Lattice gas on the Shastry–Sutherland lattice, with a hard core, V₃, V₄, V₅ and V₆

The infinite Shastry–Sutherland lattice has sites (1,−2), (−2,−1), (2,1), (−1,2), repeated with periods (6,0) and (0,6), with metric R² = x² + y². Each site has an occupation n = 0 or 1, and H = Σ V nᵢnⱼ, counting each pair once, with couplings labelled by symmetry class. No two particles may form a pair of class 1 or 2.

class | R² | example | pairs per site
1 | 8 | (4,−1) to (2,1) | 1/2
2 | 10 | (2,1) to (−1,2) | 2
3 | 20 | (−2,−1) to (2,1) | 1
4 | 32 | (1,−2) to (5,2) | 1/2
5 | 34 | (1,−2) to (−4,1) | 2
6 | 36 | (−4,1) to (2,1) | 2

Bound the least energy per site E₀ at each density θ from 0 to close packing, for (V₃, V₄, V₅, V₆) = (12, 10, −8, 3), (8, 5, 2, 1) and (4, −2, 4, 3).

With spatial averages θ = ⟨n⟩ and P = ⟨nᵢnⱼ⟩, the energy per site is E = V₃P₃ + (1/2)V₄P₄ + 2V₅P₅ + 2V₆P₆. An inequality that holds in every state of a small cluster can be averaged over all the cluster's symmetry images. That makes it a linear constraint on these moments in any configuration, periodic or not. Below, a, b, c, … are the values on a cluster's sites, in order, and brackets give the classes of their pairs. Coexisting domains of two structures attain the chord between their points (θ, E). Kanamori's method proves a chord to be E₀ by writing E minus the chord as a sum of nonnegative terms.

For (12, 10, −8, 3), E = 12P₃ + 5P₄ − 16P₅ + 6P₆. A search of periodic cells suggests these structures, with moments (θ, P₃, P₄, P₅, P₆):
I: the empty lattice; (0, 0, 0, 0, 0); E = 0
II: particles only where 4x + 3y ≡ 1, 17, 20, 28 mod 30 (20-site cell); (1/5, 0, 0, 1/10, 0); E = −8/5
III: particles only where y ≡ 1, 8 mod 12 (8-site cell); (1/4, 0, 0, 1/8, 1/8); E = −5/4
IV: particles only where y ≡ 1, 5 mod 9 (12-site cell); (1/3, 1/6, 1/3, 1/6, 1/6); E = 2

On the triangle a (4,−1), b (−1,2), c (1,4) [bc excluded; ab, ac in class 5], the integer N = b+c−a has ⟨N⟩ = θ and ⟨N²⟩ = 3θ − 4P₅, so N(N−1) ≥ 0 gives L₁ = θ − 2P₅ ≥ 0.
Chord I–II is exact, as E + 8θ = 8L₁ + 12P₃ + 5P₄ + 6P₆ ≥ 0.
On the 5-site cluster a (1,−2), b (2,1), c (−1,2), d (5,2), e (1,4) [ab, bc, bd, be, ce excluded; ac, de in 3; ad in 4; ae, cd in 6], N = a+b+c+d+e has ⟨N⟩ = 5θ and ⟨N²⟩ = 5θ + 4P₃ + 2P₄ + 4P₆, so (N−1)(N−2) ≥ 0 gives L₂ = 1 − 5θ + 2P₃ + P₄ + 2P₆ ≥ 0.
Chord II–III is exact, as E − (7θ − 3) = 8L₁ + 3L₂ + 6P₃ + 2P₄ ≥ 0.
On the rhombus a (1,−2), b (4,−1), c (2,1), d (5,2) [ab, ac, bc, bd, cd excluded; ad in 4], N = a+b+c+d has ⟨N⟩ = 4θ and ⟨N²⟩ = 4θ + 2P₄, so (N−1)(N−2) ≥ 0 gives L₃ = 1 − 4θ + P₄ ≥ 0.
On a (1,−2), b (−2,−1), c (2,1), d (−1,2), e (1,4) [ab, ac, bd, cd, ce, de excluded; ad, bc in 3; be in 5; ae in 6], N = a+b+c+d+e has ⟨N⟩ = 5θ and ⟨N²⟩ = 5θ + 4P₃ + 2P₅ + 2P₆, so (N−1)(N−2) ≥ 0 gives L₄ = 1 − 5θ + 2P₃ + P₅ + P₆ ≥ 0.
Chord III–IV is exact, as E − (39θ − 11) = 11L₁ + 5L₃ + 6L₄ ≥ 0.
On (1,−2), (5,2) [in class 4], L₅ = ⟨b(1−a)⟩ = θ − P₄ ≥ 0.
Also 1/3 − θ = (1/3)L₃ + (1/3)L₅, so IV is close-packed.

So at chemical potential μ the ground state has θ = 1/5 for −8 < μ < 7 and θ = 1/4 for 7 < μ < 39. A linear program at fixed θ also bounds E₀, starting from the range that the one-site moment leaves each term alone (Fréchet's inequalities). The table gives its bound at the θ of II, III and IV as larger clusters are admitted, and the worst gap there, relative to |E| = 2 of IV.

θ | 1/5 | 1/4 | 1/3 | gap
each term alone (Fréchet) | −16/5 | −4 | −16/3 | 367%
plus L on ≤ 3 sites | −8/5 | −2 | −8/3 | 233%
plus L on ≤ 4 sites | −8/5 | −2 | −1 | 150%
plus L on ≤ 5 sites | −8/5 | −5/4 | 2 | 0

For (8, 5, 2, 1), E = 8P₃ + (5/2)P₄ + 4P₅ + 2P₆. The candidates are:
I: θ = 0, E = 0
V: particles only where 4x + y ≡ 0, 5 mod 15 (20-site cell); (3/20, 0, 0, 0, 0); E = 0
VI: particles only where y ≡ 1, 8 mod 15 (20-site cell); (1/5, 0, 0, 0, 1/10); E = 1/5
VII: particles only where x − y ≡ 2 mod 3 (4-site cell); (1/4, 0, 0, 0, 1/4); E = 1/2
IV: θ = 1/3, E = 19/6

Chord I–V is exact, as E = 8P₃ + (5/2)P₄ + 4P₅ + 2P₆ ≥ 0.
On a (5,−4), b (1,−2), c (7,−2), d (−2,−1), e (4,−1), f (2,1), g (−1,2), k (5,2), l (1,4), m (4,5), add these lines, whose means follow the arrows:
  −(d + m) − 3(b + e + f + g + k + l) → −20θ
  3(bg + kl) + df + fm → 8P₃
  3bk → 3P₄
  3(eg + el) + 2(dl + gm) + af + cf → 12P₅
  3(bl + gk) + ak + bc + de + em → 10P₆
  bm + dk − (ad + cm) → 0, in a further class 7, with R² = 58
Over 83 allowed states the least sum is −3, so L₆ = 3 − 20θ + 8P₃ + 3P₄ + 12P₅ + 10P₆ ≥ 0.
Chord V–VI is exact, as E − (4θ − 3/5) = (1/5)L₆ + (32/5)P₃ + (19/10)P₄ + (8/5)P₅ ≥ 0.
On a (1,−2), b (4,−1), c (2,1), d (−1,2), e (5,2), f (1,4) [ab, ac, bc, be, cd, ce, cf, df excluded; ad, ef in 3; ae in 4; bd, bf in 5; af, de in 6], N = a+b+c+d+e+f has ⟨N⟩ = 6θ and ⟨N²⟩ = 6θ + 4P₃ + 2P₄ + 4P₅ + 4P₆, so (N−1)(N−2) ≥ 0 gives L₇ = 1 − 6θ + 2P₃ + P₄ + 2P₅ + 2P₆ ≥ 0.
Chord VI–VII is exact, as E − (6θ − 1) = L₇ + 6P₃ + (3/2)P₄ + 2P₅ ≥ 0.
On the square a (1,−2), b (−2,−1), c (2,1), d (−1,2) [ab, ac, bd, cd excluded; ad, bc in 3], N = a+b+c+d has ⟨N⟩ = 4θ and ⟨N²⟩ = 4θ + 4P₃, so (N−1)(N−2) ≥ 0 gives L₈ = 1 − 4θ + 2P₃ ≥ 0.
On a (1,−2), b (4,−1), c (2,1), d (−1,2), e (1,4) [ab, ac, bc, cd, ce, de excluded; ad in 3; bd, be in 5; ae in 6], N = a+b+c+d+e has ⟨N⟩ = 5θ and ⟨N²⟩ = 5θ + 2P₃ + 4P₅ + 2P₆, so (N−1)(N−2) ≥ 0 gives L₉ = 1 − 5θ + P₃ + 2P₅ + P₆ ≥ 0.
Chord VII–IV is exact, as E − (32θ − 15/2) = (5/2)L₃ + 3L₈ + 2L₉ ≥ 0.
So θ = 3/20 for 0 < μ < 4, θ = 1/5 for 4 < μ < 6 and θ = 1/4 for 6 < μ < 32. At θ = 1/3 the linear program's bound, with Fréchet's inequalities always kept, drops from 19/6 to 7/3 without L₃, 17/6 without L₈ and 17/6 without L₉. No other single L matters there.

For (4, −2, 4, 3), E = 4P₃ − P₄ + 8P₅ + 6P₆. The candidates are:
I: θ = 0, E = 0
VIII: particles only where x − y ≡ 1, 2 mod 9 (12-site cell); (1/6, 0, 1/6, 0, 0); E = −1/6
IX: particles only where x + y ≡ 1, 11 mod 12 (8-site cell); (1/4, 1/4, 0, 0, 0); E = 1
X: particles only at (2,−5), (−7,−4), (−2,−1), (2,1), (8,1), (−5,4), (4,5), (−1,8), (−5,10), (7,10), with periods (18,0), (0,18) (36-site cell); (5/18, 1/9, 2/9, 1/9, 1/18); E = 13/9
XI: particles only where 4x + 3y ≡ 1, 2, 4, 5, 13, 23 mod 30 (20-site cell); (3/10, 3/20, 1/5, 3/20, 1/20); E = 19/10
IV: θ = 1/3, E = 8/3

Chord I–VIII is exact, as E + θ = L₅ + 4P₃ + 8P₅ + 6P₆ ≥ 0.
On (1,−2), (−1,2), (5,2) [ab in 3; ac in 4; bc in 6], (b+c−a)(b+c−a−1) ≥ 0 gives L₁₀ = θ − P₃ − P₄ + P₆ ≥ 0.
On a (1,−2), b (−2,−1), c (−4,1), d (2,1), e (−1,2), f (1,4) [ab, ad, bc, be, ce, de, df, ef excluded; ae, bd in 3; ac, bf, cf in 5; af, cd in 6], N = a+b+c+d+e+f has ⟨N⟩ = 6θ and ⟨N²⟩ = 6θ + 4P₃ + 6P₅ + 4P₆, so (N−1)(N−2) ≥ 0 gives L₁₁ = 1 − 6θ + 2P₃ + 3P₅ + 2P₆ ≥ 0.
Chord VIII–IX is exact, as E − (14θ − 5/2) = L₁₀ + (5/2)L₁₁ + (1/2)P₅ ≥ 0.
Chord IX–X is exact, as E − (16θ − 3) = L₉ + L₁₀ + 2L₁₁ ≥ 0.
On a (2,−5), b (5,−4), c (1,−2), d (7,−2), e (−2,−1), f (4,−1), g (2,1), k (8,1), l (−1,2), m (5,2), o (1,4), p (4,5), add:
  −6(b + d + l + o) − 10(c + m) − 16(f + g) → −76θ
  3(bc + cl + dm + mo) + 2(af + eg + fk + gp) → 20P₃
  4cm − 6(ae + kp) → −8P₄
  6(bg + dg + fl + fo) → 24P₅
  6(ag + ef + fp + gk) + 3(bm + cd + co + lm) → 36P₆
  2(am + ck + cp + em) − 2(al + be + dp + ko) → 0, in class 7
  2(bl + do) − 2(ak + ep) → 0, in a further class 9, with R² = 72
Over 187 allowed states the least sum is −16, so L₁₂ = 4 − 19θ + 5P₃ − 2P₄ + 6P₅ + 9P₆ ≥ 0.
Chord X–XI is exact, as E − ((41/2)θ − 17/4) = (13/4)L₉ + (1/2)L₁₀ + (1/4)L₁₂ ≥ 0.
Chord XI–IV is exact, as E − (23θ − 5) = L₁ + 5L₉ + L₁₀ ≥ 0.
So θ = 1/6 for −1 < μ < 14, θ = 1/4 for 14 < μ < 16, θ = 5/18 for 16 < μ < 41/2 and θ = 3/10 for 41/2 < μ < 23. At θ = 1/3 the linear program's bound drops from 8/3 to 13/6 without L₉ and 22/9 without L₁₀. No other single L matters there.

The searches whose results were kept took 0.2 s, with candidate clusters and inequalities already listed.